Temple and Schur bounds for Mn₄Cu as a 5-site fragment of the triangular lattice

Sites 1, 3, 4, 5 are Mn²⁺ (s = 5/2); site 2 is Cu²⁺ (s = 1/2). H = Σ J Sᵢ·Sⱼ over 5 bonds (model values, cm⁻¹):
J = 10 on 2–3
J = 2 on 1–3, 1–4, 3–4, 4–5
Bound E(S), the lowest energy of total spin S, and find the ground state's spin.

Bounds are rounded outwards (lower ones down, upper ones up), and the squared elements w and the terms of Schur's sum are rounded up. Errors and differences come from the printed numbers.

With S(…) summing spins, H is H₀ = 10 S₂·S₃ + 2 S₁·S(2,3) + 2 S(1,2,3,5)·S₄ plus V = −2 S₁·S₂ − 2 S₂·S₄. If S(2,3), S(1,2,3) and S(1,2,3,5) have spins a, b and c, H₀ has Kambe's levels ε = 4 a(a+1) + b(b+1) − c(c+1) + S(S+1) − 65. Piece by piece,
  −2 S₁·S₂ ≥ −2×(5/2)×(1/2) = −2.5
  −2 S₂·S₄ ≥ −2×(1/2)×(5/2) = −2.5
So V ≥ −2.5 − 2.5 = −5.

By Weyl, a sector's nth level is at least its nth ε − 5; ρ is this bound for n = 2. Its first Kambe state has ⟨H⟩ = η ≥ E, where each bond of V adds J × projection factors × the dot product of the groups it joins. V's squared elements w to other states follow from 6j symbols, and only nonzero ones are listed. Temple gives E ≥ η − Σw/(ρ − η) if η < ρ. The Schur complement gives E ≥ L if L < ρ and Σ w/(ε − 5 − L) ≤ η − L.

S = 3/2, 36 multiplets: (a, b, c) = (2, 3/2, 4) at ε = −53.5, (2, 1/2, 3) at −48.5, (2, 5/2, 4) at −48.5, (2, 3/2, 3) at −45.5, …
  η = −53.5 − 2×(−1/6)×(−11/2) − 2×(−1/120)×(−25/2) = −1333/24, between −55.54167 and −55.54166, and ρ = −53.5.
  To (2, 1/2, 3) at −48.5: w = 2²×5/64 = 0.3125
  To (2, 5/2, 4) at −48.5: w = 2²×25/192 < 0.52084
  To (2, 3/2, 3) at −45.5: w = 2²×1/1792 < 0.0022322
  To (2, 5/2, 3) at −40.5: w = 2²×1/448 < 0.0089286
  To (3, 3/2, 4) at −29.5: w = (−4×2 + 5×2)²×1/18 < 0.22223
  To (3, 1/2, 3) at −24.5: w = 2²×25/448 < 0.22322
  To (3, 5/2, 4) at −24.5: w = 2²×25/64 = 1.5625
  To (3, 3/2, 3) at −21.5: w = 2²×1/14 < 0.28572
  To (3, 5/2, 3) at −16.5: w = 2²×3/448 < 0.026786
  Temple: E ≥ −55.54167 − 3.1649568/2.04166 ≥ −57.092.
  Schur: L = −55.969 works, as 0.3125/2.469 + 0.52084/2.469 + 0.0022322/5.469 + 0.0089286/10.469 + 0.22223/21.469 + 0.22322/26.469 + 1.5625/26.469 + 0.28572/29.469 + 0.026786/34.469 ≤ 0.12657 + 0.21096 + 0.00041 + 0.00086 + 0.01036 + 0.00844 + 0.05904 + 0.0097 + 0.00078 = 0.42712 ≤ 0.42733.

S = 5/2, 45 multiplets: (a, b, c) = (2, 5/2, 5) at ε = −53.5, (2, 3/2, 4) at −48.5, (2, 7/2, 5) at −46.5, (2, 1/2, 3) at −43.5, …
  η = −53.5 − 2×(−1/6)×(−3) − 2×(−1/35)×(−15) = −775/14, between −55.357143 and −55.357142, and ρ = −53.5.
  To (2, 3/2, 4) at −48.5: w = 2²×11/108 < 0.407408
  To (2, 7/2, 5) at −46.5: w = 2²×45/784 < 0.229592
  To (2, 5/2, 4) at −43.5: w = 2²×11/1764 < 0.0249434
  To (2, 7/2, 4) at −36.5: w = 2²×5/7056 < 0.00283447
  To (3, 5/2, 5) at −29.5: w = (−7×2 + 6×2)²×27/784 < 0.137756
  To (3, 3/2, 4) at −24.5: w = 2²×11/216 < 0.203704
  To (3, 7/2, 5) at −22.5: w = 2²×225/784 < 1.14796
  To (3, 5/2, 4) at −19.5: w = 2²×33/784 < 0.168368
  To (3, 7/2, 4) at −12.5: w = 2²×25/7056 < 0.0141724
  Temple: E ≥ −55.357143 − 2.33673827/1.857142 ≥ −56.616.
  Schur: L = −55.665 works, as 0.407408/2.165 + 0.229592/4.165 + 0.0249434/7.165 + 0.00283447/14.165 + 0.137756/21.165 + 0.203704/26.165 + 1.14796/28.165 + 0.168368/31.165 + 0.0141724/38.165 ≤ 0.18818 + 0.055125 + 0.003482 + 0.000201 + 0.006509 + 0.007786 + 0.040759 + 0.005403 + 0.000372 = 0.307817 ≤ 0.307857.

S = 1/2, 21 multiplets: (a, b, c) = (2, 1/2, 3) at ε = −51.5, (2, 3/2, 3) at −48.5, (2, 1/2, 2) at −45.5, (2, 5/2, 3) at −43.5, …
  η = −51.5 − 2×(−1/6)×(−7) − 2×(1/27)×(−10) = −2867/54, between −53.0926 and −53.0925, and ρ = −53.5.
  To (2, 3/2, 3) at −48.5: w = 2²×875/2916 < 1.201
  To (2, 1/2, 2) at −45.5: w = 2²×35/2916 < 0.04802
  To (2, 3/2, 2) at −42.5: w = 2²×35/5832 < 0.02401
  To (3, 1/2, 3) at −27.5: w = (−9×2 + 20×2)²×35/11664 < 1.453
  To (3, 3/2, 3) at −24.5: w = 2²×875/1458 < 2.401
  To (3, 1/2, 2) at −21.5: w = 2²×1225/11664 < 0.4201
  To (3, 3/2, 2) at −18.5: w = 2²×35/2916 < 0.04802
  Temple fails, as η ≥ ρ.
  Schur: L = −54.495 works, as 1.201/0.995 + 0.04802/3.995 + 0.02401/6.995 + 1.453/21.995 + 2.401/24.995 + 0.4201/27.995 + 0.04802/30.995 ≤ 1.2071 + 0.0121 + 0.0035 + 0.0661 + 0.0961 + 0.0151 + 0.0016 = 1.4016 ≤ 1.4024.

S = 7/2, 48 multiplets: (a, b, c) = (2, 7/2, 6) at ε = −51.5, (2, 5/2, 5) at −46.5, (2, 9/2, 6) at −42.5, (2, 3/2, 4) at −41.5, …
  η = −51.5 − 2×(−1/6)×(1/2) − 2×(−13/324)×(−35/2), between −52.73766 and −52.73765, and ρ = −51.5.
  To (2, 5/2, 5) at −46.5: w = 2²×65/704 < 0.36932
  To (2, 9/2, 6) at −42.5: w = 2²×4375/209952 < 0.083353
  To (2, 7/2, 5) at −39.5: w = 2²×54925/4618944 < 0.047565
  To (2, 9/2, 5) at −30.5: w = 2²×875/4618944 < 0.00075775
  To (3, 7/2, 6) at −27.5: w = (−54×2 + 35×2)²×5/6561 < 1.1005
  To (3, 5/2, 5) at −22.5: w = 2²×65/2112 < 0.12311
  To (3, 9/2, 6) at −18.5: w = 2²×48125/209952 < 0.91688
  To (3, 7/2, 5) at −15.5: w = 2²×1625/72171 < 0.090064
  To (3, 9/2, 5) at −6.5: w = 2²×875/419904 < 0.0083353
  Temple: E ≥ −52.73766 − 2.73988505/1.23765 ≥ −54.952.
  Schur: L = −53.084 works, as 0.36932/1.584 + 0.083353/5.584 + 0.047565/8.584 + 0.00075775/17.584 + 1.1005/20.584 + 0.12311/25.584 + 0.91688/29.584 + 0.090064/32.584 + 0.0083353/41.584 ≤ 0.23316 + 0.01493 + 0.00555 + 0.00005 + 0.05347 + 0.00482 + 0.031 + 0.00277 + 0.00021 = 0.34596 ≤ 0.34634.

Diagonalization certifies −55.7761 ≤ E(3/2) ≤ −55.7760. Errors from that upper end, relative to η − E ≈ −55.54166 + 55.776 = 0.23434, with Schur and Ritz keeping the lowest Kambe states exactly:
  Weyl: ≥ −58.5 (1162%)
  Temple: ≥ −57.092 (562%)
  1 state: ≥ −55.969 (82%), ≤ −55.54166 (100%)
  3 states: ≥ −55.803 (12%), ≤ −55.693 (35%)
  5 states: ≥ −55.804 (12%), ≤ −55.695 (35%)
  9 states: ≥ −55.803 (12%), ≤ −55.696 (34%)
  18 states: ≥ −55.7794 (1.5%), ≤ −55.764 (5.1%)
Schur's bound holds at every size, but need not rise with it.
Second-order perturbation theory, −55.54166 − 0.3125/5 − 0.52084/5 − 0.0022322/8 − 0.0089286/13 − 0.22223/24 − 0.22322/29 − 1.5625/29 − 0.28572/32 − 0.026786/37 ≈ −55.790, is too low by 6.0% of η − E.

For other spins Weyl gives E(9/2) ≥ −52.5 from (2, 9/2, 7), E(11/2) ≥ −41.5 from (2, 9/2, 7), E(13/2) ≥ −28.5 from (2, 9/2, 7), and no less for the rest. So S = 3/2 is lowest, by between −55.665 + 55.776 = 0.111 and −55.357142 + 55.7761 = 0.418958 cm⁻¹.